Is (d, μ⁺, e⁻) bound?

With rounded mass ratios and Coulomb forces alone, (d, μ⁺, e⁻) has masses 3700, 210 and 1 and charges 1, 1 and −1. In the 3D continuum (ħ = 1),
H = p₁²/7400 + p₂²/420 + p₃²/2 + 1/r₁₂ − 1/r₁₃ − 1/r₂₃.
E is the bottom of the spectrum at zero total momentum.

Final and intermediate bounds are rounded outwards (lower ones down, upper ones up), with their coefficients rounded in the safe direction. Percentages come from the printed numbers.

1. The threshold. The atom 13 has reduced mass 3700/3701 and energy −1850/3701 and the atom 23 has reduced mass 210/211 and energy −105/211, so binding means E < −1850/3701 ≈ −0.49986.

2. One exponential. Any state's mean energy bounds E from above. Put r₁₂ = x + y, r₁₃ = x + z, r₂₃ = y + z, with volume r₁₂r₁₃r₂₃ dx dy dz. For the weight exp(−αx − βy − γz), let Π = αβγ. In units of 1/Π³, the overlap (the integral of 1) is 2(α + β + γ)(αβ + αγ + βγ) − 4Π, and the integral of 1/r₁₂ is 2α²β² + (α + β + γ)Π. By parts, ψ = e^(−F) has ⟨p²⟩ = ⟨∇²F⟩/2. Between two exponentials with exponents a, b and a′, b′ at a particle, its p² gives (a + b)(a′ + b′) − (ab′ + a′b)(1 − cos θ), with θ the angle there, and the integral of 1 − cos θ₁ is 4α²(β + γ). Take ψ = exp(−r₁₂/2 − 6r₁₃).
ψ² has (α, β, γ) = (13, 1, 12), Π = 156 and overlap 2·26·181 − 4·156 = 8788. 1/r₁₂ gives 2·13² + 4056 = 4394, 1/r₁₃ gives 2·156² + 4056 = 52728 and 1/r₂₃ gives 2·12² + 4056 = 4344.
Then p₁² gives (1/2)·4394 + 6·52728 = 318565, p₂² gives (1/2)·4394 = 2197 and p₃² gives 6·52728 = 316368. The kinetic energy is (1/7400)·318565 + (1/420)·2197 + (1/2)·316368 ≈ 158232.3 and the net attraction is −4394 + 52728 + 4344 = 52678.
Multiplying the exponents by λ gives ⟨H⟩ ≤ 18.0055λ² − 5.99431λ. At λ ≈ 0.1665, E ≤ −5.99431²/(4·18.0055) ≤ −0.49889. That is 0.20% above −1850/3701.

3. Two exponentials. Take ψ = φ + χ, with φ = exp(−r₁₂ − 9r₁₃ − 2r₂₃) and χ = exp(−r₁₂ − 2r₁₃ − 9r₂₃).
φ² has (α, β, γ) = (20, 6, 22), Π = 2640 and overlap 2·48·692 − 4·2640 = 55872. 1/r₁₂ gives 2·120² + 126720 = 155520, 1/r₁₃ gives 2·440² + 126720 = 513920 and 1/r₂₃ gives 2·132² + 126720 = 161568.
Then p₁² gives 155520 + 9·513920 = 4780800, p₂² gives 155520 + 2·161568 = 478656 and p₃² gives 9·513920 + 2·161568 = 4948416. The kinetic energy is (1/7400)·4780800 + (1/420)·478656 + (1/2)·4948416 ≈ 2475994 and the net attraction is −155520 + 513920 + 161568 = 519968.
φχ has (α, β, γ) = (13, 13, 22), Π = 3718 and overlap 2·48·741 − 4·3718 = 56264. 1/r₁₂ gives 2·169² + 178464 = 235586, 1/r₁₃ gives 2·286² + 178464 = 342056 and 1/r₂₃ gives 2·286² + 178464 = 342056. The three 1 − cos θ give 23660, 23660 and 50336.
Then p₁² gives 30·56264 − 11·23660 = 1427660, p₂² gives 30·56264 − 11·23660 = 1427660 and p₃² gives 121·56264 − 85·50336 = 2529384. The kinetic energy is (1/7400)·1427660 + (1/420)·1427660 + (1/2)·2529384 ≈ 1268284 and the net attraction is −235586 + 342056 + 342056 = 448526.
χ² has (α, β, γ) = (6, 20, 22), Π = 2640 and overlap 2·48·692 − 4·2640 = 55872. 1/r₁₂ gives 2·120² + 126720 = 155520, 1/r₁₃ gives 2·132² + 126720 = 161568 and 1/r₂₃ gives 2·440² + 126720 = 513920.
Then p₁² gives 155520 + 2·161568 = 478656, p₂² gives 155520 + 9·513920 = 4780800 and p₃² gives 2·161568 + 9·513920 = 4948416. The kinetic energy is (1/7400)·478656 + (1/420)·4780800 + (1/2)·4948416 ≈ 2485656 and the net attraction is −155520 + 161568 + 513920 = 519968.
Relative to φ², the other two have the weights 2·(120/169)³ ≈ 0.7160010 and (1)³ = 1. The sums are about 152029 for the norm, 5869740 for the kinetic energy and 1361080 for the attraction.
Multiplying the exponents by λ gives ⟨H⟩ ≤ 38.6094λ² − 8.95276λ. At λ ≈ 0.1159, E ≤ −8.95276²/(4·38.6094) ≤ −0.51899.

Result: E ≤ −0.51899. The system is bound by at least 0.51899 − 1850/3701 ≥ 0.01912, or about 3.8% of the atom's binding energy, which step 2's state missed.
Step 3's state has ⟨1/r₁₂⟩ ≤ 0.366, ⟨1/r₁₃⟩ ≈ 0.702 and ⟨1/r₂₃⟩ ≈ 0.702. So it stays below −1850/3701 while the coefficient of 1/r₁₂ is under 1 + 0.01912/0.366 ≥ 1.052.